An electron and two charges in a hard spheroid

Let r₁ and r₂ be the distances from z = −0.25 and z = 0.25 on the axis. An electron is kept to r₁ + r₂ < 1, with ψ = 0 on the boundary and H = −½∇² + 1/r₁ − 3/r₂, in effective atomic units. Enclose E, the lowest level with L_z = 1, in the 3D continuum.

Bounds are rounded outwards (lower ones down, upper ones up), as are the least and greatest ratios before they are added. Gaps come from the printed numbers.

Removing the wall and the repulsion gives E ≥ −9/8.

With ξ, η = (r₁ ± r₂)/0.5 and ψ = (x + iy) f(ξ)g(η), 2r₁r₂(H − ε)ψ/ψ = α(ξ) + β(η), where
  αf = (1 − ξ²)f″ − 4ξf′ − (0.125εξ² + ξ)f,
  βg = (η² − 1)g″ + 4ηg′ + (0.125εη² − 2η)g.
For positive f and g that vanish at the wall, min α + min β ≥ 0 proves E ≥ ε, and max α + max β ≤ 0 proves E ≤ ε, since (H − ε)ψ/ψ then has one sign (Barta). Put ξ = 1 + t in f and η = 1 − 2t in g, with derivatives in t from now on. When a quotient's numerator and denominator are expanded in t^j(1 − t)^(n − j), it is a weighted mean of the ratios of their coefficients.

At ε = 40:
  αf = −(2t + t²)f″ − (4 + 4t)f′ − (6 + 11t + 5t²)f, and a finite α needs f″(1) = −(8/3)f′(1),
  f = (1 − t)(7 − 3t − 2t² + t³) = 7 − 10t + t² + 3t³ − t⁴,
  α = (−2 + 9t − 4t² + 3t³ − t⁴ − 5t⁵)/(7 − 3t − 2t² + t³),
  with ratios −2/7 ≈ −0.286, −1/32 ≈ −0.031, 12/56 ≈ 0.214, 25/47 ≈ 0.532, 19/19 ≈ 1.000, 0/3 ≈ 0.000.
  βg = −(t − t²)g″ − (2 − 4t)g′ + (3 − 16t + 20t²)g,
  g = 2 + 2t − 2t² − 3t³ + 2t⁴,
  β = (2 − 6t + 18t² − 31t³ + 70t⁴ − 92t⁵ + 40t⁶)/(2 + 2t − 2t² − 3t³ + 2t⁴),
  with ratios 2/2 ≈ 1.000, 6/14 ≈ 0.429, 18/38 ≈ 0.474, 21/49 ≈ 0.429, 55/31 ≈ 1.774, 9/9 ≈ 1.000, 1/1 ≈ 1.000.
Since −0.29 + 0.42 > 0, E ≥ 40.

At ε = 48:
  αf = −(2t + t²)f″ − (4 + 4t)f′ − (7 + 13t + 6t²)f,
  f = (1 − t)(20 − 7t − 7t² + 3t³) = 20 − 27t + 10t³ − 3t⁴,
  α = (−32 + 5t − 4t² + 28t³ + 3t⁴ − 18t⁵)/(20 − 7t − 7t² + 3t³),
  with ratios −32/20 ≈ −1.600, −155/93 ≈ −1.667, −304/165 ≈ −1.842, −274/140 ≈ −1.957, −93/57 ≈ −1.632, −18/9 ≈ −2.000.
  βg = −(t − t²)g″ − (2 − 4t)g′ + (4 − 20t + 24t²)g,
  g = 2 + 4t − 3t² − 8t³ + 8t⁴ − 2t⁵,
  β = (10t + 22t² − 180t³ + 404t⁴ − 440t⁵ + 232t⁶ − 48t⁷)/(2 + 4t − 3t² − 8t³ + 8t⁴ − 2t⁵),
  with ratios 0/2 ≈ 0.000, 10/18 ≈ 0.556, 82/63 ≈ 1.302, 80/107 ≈ 0.748, 104/96 ≈ 1.083, 62/46 ≈ 1.348, 14/11 ≈ 1.273, 0/1 ≈ 0.000.
Since −1.60 + 1.35 < 0, E ≤ 48.

Polynomials fitted to flatten α and β do better, and are checked exactly. Numerical solutions guide the fits and each ε. The ranges are taken at ε ≈ E, and gaps are relative to the rise 45.4 above the free level for charge 3.
degree | range of α | range of β | lower | upper | relative gap | seconds
2 | 5.0 | 1.9 | 38 | 72 | 0.75 | 0.09
3 | 1.8 | 0.60 | 39 | 62 | 0.51 | 0.2
4 | 0.14 | 0.15 | 43.6 | 45.0 | 0.031 | 0.08
6 | 0.0015 | 0.0051 | 44.252 | 44.284 | 7.0e-4 | 0.1
8 | 8.6e-6 | 1.0e-4 | 44.26735 | 44.26789 | 1.2e-5 | 0.1
11 | 1.4e-9 | 8.0e-8 | 44.26761858 | 44.26761897 | 8.6e-9 | 0.1
α and β approach the separation constants −0.8656 and 0.8656 (uncertified).

Scaling the wall and both foci together:
focus's z | lower | upper
0.175 | 94.7866 | 94.7867
0.225 | 55.5632 | 55.5633
0.25 | 44.2676 | 44.2677
0.35 | 21.0106 | 21.0107